Building Bazley's bound for ¹Σ⁺, ³Σ⁺ and ³Π in BeLiHe⁷⁺ (line with spacings R and 3R/2, R = 0.8 bohr)

Two electrons move in the continuum around fixed nuclei: Li, Be and He lie on a line in that order, with spacings R and 3R/2, where R = 0.8. In atomic units Ĥ = h₁ + h₂ + 1/r₁₂, with h = −∇²/2 − 3/r_Li − 4/r_Be − 2/r_He. Energies omit the nuclear repulsion, 12/0.8 + 8/1.2 + 6/2 ≈ 24.667. The point group is C∞v, of whose rotations about the z axis only multiples of 45° are used to sort the states. In each of the sectors ¹Σ⁺ (totally symmetric), ³Σ⁺ and ³Π (transforming like x), the levels are E₀ ≤ E₁ ≤ …, with each multiplet counted once. Which configurations carry the lower bound on E₀?

Bounds are rounded outwards (lower ones down, upper ones up). Gaps and percentages come from the printed numbers.

The states of h below −2.93 are counted by the eigenvalues above 1 of its Birman–Schwinger kernel. Expanding that in 1518 Sturmians, with a bound on the rest, shows that eigenvalue number 16 is at most 0.958, so there are only 15: 7×σ + 3×π + δ. Gaussian orbitals |i⟩ approximate those, and 2×π + 4×σ more, marked °, allow for correlation. Bounds on their residuals prove h ≥ Σ eᵢ|i⟩⟨i| − 2.93(1 − P), where P projects on all 23. These are the main ones used below, with their radius about the centre of charge, their mean inverse distance from each kind of centre (which shows where they sit) and their e:

orbital | √⟨r²⟩ | ⟨1/r_Li⟩ | ⟨1/r_Be⟩ | ⟨1/r_He⟩ | e
1σ | 0.466 | 1.53 | 3.79 | 0.78 | −13.627
2σ | 0.875 | 2.98 | 1.69 | 0.62 | −9.436
3σ | 1.20 | 0.69 | 1.16 | 2.05 | −6.759
1π | 0.986 | 1.07 | 1.31 | 0.68 | −6.146
4σ | 1.4 | 0.91 | 0.99 | 0.83 | −4.814
2π | 1.4 | 0.84 | 0.83 | 0.77 | −4.153
5σ | 1.7 | 1.02 | 0.93 | 0.57 | −4.010
6σ | 1.8 | 0.79 | 0.87 | 0.89 | −3.493
3π | 2.0 | 0.62 | 0.74 | 0.51 | −3.294
4π° | 1.3 | 1.58 | 1.11 | 0.61 | −2.107
8σ° | 1.4 | 1.83 | 1.17 | 1.39 | −2.093
9σ° | 1.3 | 1.82 | 1.79 | 0.73 | −1.373
5π° | 1.4 | 0.95 | 1.92 | 0.66 | −1.025
10σ° | 1.4 | 1.52 | 2.47 | 1.32 | −0.835
11σ° | 1.5 | 0.91 | 2.00 | 2.27 | −0.405

Without repulsion a configuration has its bare energy, the sum of its e. A state with an electron outside P is only known to lie above −13.627 − 2.93 = −16.557, a ceiling on every bound from these orbitals. Bazley's projection restores part of the repulsion: by Cauchy–Schwarz, 1/r₁₂ is at least the operator that is (Q r₁₂ Q)⁻¹ on a set Q of configurations and 0 elsewhere, so that replacement lowers every level. A bound is set either by an eigenvalue of the matrix inside Q or by something left outside. Q starts from the lowest configuration. Each later step adds the lowest one outside if that holds the bound down, and otherwise the one that gains most at that step. The first few give a certificate: with their bare energies D on a diagonal and a rounded matrix M ≥ Q r₁₂ Q, completing squares in D + M⁻¹ − x leaves as many negative ones as there are eigenvalues below x. That is done with the exact M⁻¹ and shown rounded, without terms under 0.0005, and rounding M and x can leave it a little below the table's row for the same configurations. The conclusions use each table's last row, and not these short certificates.

¹Σ⁺ has 11·12/2 (σ⊗σ) + 5·6/2 (π⊗π) + 1·2/2 (δ⊗δ) = 82 configurations. From above, 256 correlated Gaussians give −25.0444, which leaves 2.2096 to recover from bare (1σ)².

added to Q | its bare energy | bound set by | E₀ ≥ | recovered
(1σ)² | −13.627 − 13.627 = −27.254 | Q's matrix | −25.518 | 78.6%
1σ 3σ | −13.627 − 6.759 = −20.386 | Q's matrix | −25.482 | 80.2%
1σ 2σ | −13.627 − 9.436 = −23.063 | Q's matrix | −25.446 | 81.8%
(2σ)² | −9.436 − 9.436 = −18.872 | Q's matrix | −25.424 | 82.8%
1σ 4σ | −13.627 − 4.814 = −18.441 | Q's matrix | −25.401 | 83.9%
1σ 8σ° | −13.627 − 2.093 = −15.720 | Q's matrix | −25.388 | 84.4%
1σ 11σ° | −13.627 − 0.405 = −14.032 | Q's matrix | −25.372 | 85.2%
all 82 |  | Q's matrix | −25.212 | 92.4%

For the first three, with x = −25.45:

rows of M | rows of M⁻¹, to four decimals | diagonal of D + M⁻¹ − x
0.577  −0.131  −0.112 | 1.8321  0.1974  0.2789 | 0.0281
−0.131  1.258  −0.030 | 0.1974  0.8169  0.0616 | 5.8809
−0.112  −0.030  0.757 | 0.2789  0.0616  1.3647 | 3.7517

The quadratic form is about 5.881(v₂ + 0.034v₁ + 0.010v₃)² + 3.751(v₃ + 0.074v₁)² + 0.0010v₁². Outside Q nothing is below (2σ)² at −18.872, so E₀ ≥ −25.45, against the table's −25.446.

³Σ⁺ has 11·10/2 (σ⊗σ) + 5·4/2 (π⊗π) = 65 configurations. From above, 256 correlated Gaussians give −21.8949, which leaves 1.1681 to recover from bare 1σ 2σ.

added to Q | its bare energy | bound set by | E₀ ≥ | recovered
1σ 2σ | −13.627 − 9.436 = −23.063 | Q's matrix | −22.021 | 89.2%
2σ 3σ | −9.436 − 6.759 = −16.195 | Q's matrix | −22.007 | 90.4%
1σ 5σ | −13.627 − 4.010 = −17.637 | Q's matrix | −21.994 | 91.5%
2σ 9σ° | −9.436 − 1.373 = −10.809 | Q's matrix | −21.984 | 92.4%
2σ 5σ | −9.436 − 4.010 = −13.446 | Q's matrix | −21.973 | 93.3%
1σ 10σ° | −13.627 − 0.835 = −14.462 | Q's matrix | −21.964 | 94.1%
2σ 6σ | −9.436 − 3.493 = −12.929 | Q's matrix | −21.956 | 94.8%
all 65 |  | Q's matrix | −21.916 | 98.2%

For the first three, with x = −21.996:

rows of M | rows of M⁻¹, to four decimals | diagonal of D + M⁻¹ − x
0.960  −0.154  −0.148 | 1.0716  0.0914  0.0992 | 0.0046
−0.154  1.755  0.046 | 0.0914  0.5780  −0.0084 | 6.3790
−0.148  0.046  1.556 | 0.0992  −0.0084  0.6524 | 5.0114

The quadratic form is about 6.379(v₂ + 0.014v₁ − 0.001v₃)² + 5.011(v₃ + 0.020v₁)² + 0.0014v₁². Outside Q nothing is below 1σ 3σ at −20.386, so E₀ ≥ −21.996, against the table's −21.994.

³Π has 11·5 (σ⊗π) + 5·1 (π⊗δ) = 60 configurations. From above, 256 correlated Gaussians give −18.6820, which leaves 1.0910 to recover from bare 1σ 1π.

added to Q | its bare energy | bound set by | E₀ ≥ | recovered
1σ 1π | −13.627 − 6.146 = −19.773 | Q's matrix | −18.814 | 87.9%
1σ 3π | −13.627 − 3.294 = −16.921 | Q's matrix | −18.787 | 90.4%
1σ 5π° | −13.627 − 1.025 = −14.652 | Q's matrix | −18.763 | 92.6%
1π 4σ | −6.146 − 4.814 = −10.960 | Q's matrix | −18.756 | 93.2%
3σ 1π | −6.759 − 6.146 = −12.905 | Q's matrix | −18.751 | 93.7%
2σ 2π | −9.436 − 4.153 = −13.589 | Q's matrix | −18.746 | 94.1%
2σ 4π° | −9.436 − 2.107 = −11.543 | Q's matrix | −18.743 | 94.4%
all 60 |  | Q's matrix | −18.709 | 97.5%

For the first three, with x = −18.764:

rows of M | rows of M⁻¹, to four decimals | diagonal of D + M⁻¹ − x
1.043  −0.267  −0.124 | 1.0307  0.1931  0.1892 | 0.0217
−0.267  1.916  −0.501 | 0.1931  0.6228  0.2831 | 2.4658
−0.124  −0.501  1.187 | 0.1892  0.2831  0.9817 | 5.0937

The quadratic form is about 5.094(v₃ + 0.037v₁ + 0.056v₂)² + 2.450(v₂ + 0.075v₁)² + 0.0011v₁². Outside Q nothing is below 1σ 2π at −17.780, so E₀ ≥ −18.764, against the table's −18.763.

Taking out of the full Q every configuration with an orbital of one symmetry lowers the bounds by:

orbitals | ¹Σ⁺ | ³Σ⁺ | ³Π
σ | 2.042 (to bare (1σ)²) | 1.147 (to bare 1σ 2σ) | 1.064 (to bare 1σ 1π)
π | 0.049 | 0.008 | 1.064 (to bare 1σ 1π)
δ | under 0.001 | unused | 0.005

The full bounds took 16 s. In the vector that attains each (uncertified), the slack comes from the projected repulsion and from replacing h by e. Those two parts reach from the unrounded bound up to that vector's own true energy, and so need not add up to the gap to the Gaussians' upper bound. That gap is also given relative to the ionization energy (the ion's ground energy, from a separate trial function, less this level's upper bound: −13.625 + 25.044 = 11.419 for ¹Σ⁺, −13.625 + 21.894 = 8.269 for ³Σ⁺, −13.625 + 18.682 = 5.057 for ³Π).

sector | leading weights | true − projected repulsion | ⟨h₁ + h₂⟩ − bare | gap
¹Σ⁺ | (1σ)² 0.986, 1σ 2σ 0.0075, 1σ 3σ 0.0027 | 2.1301 − 1.9524 = 0.1777 | 0.0073 | 0.1676 (1.5%)
³Σ⁺ | 1σ 2σ 0.997, 1σ 5σ 0.00079, 2σ 3σ 0.00045 | 1.1475 − 1.1297 = 0.0178 | 0.0046 | 0.0211 (0.26%)
³Π | 1σ 1π 0.991, 1σ 3π 0.0066, 1σ 5π° 0.0013 | 1.0567 − 1.0309 = 0.0258 | 0.0060 | 0.0270 (0.53%)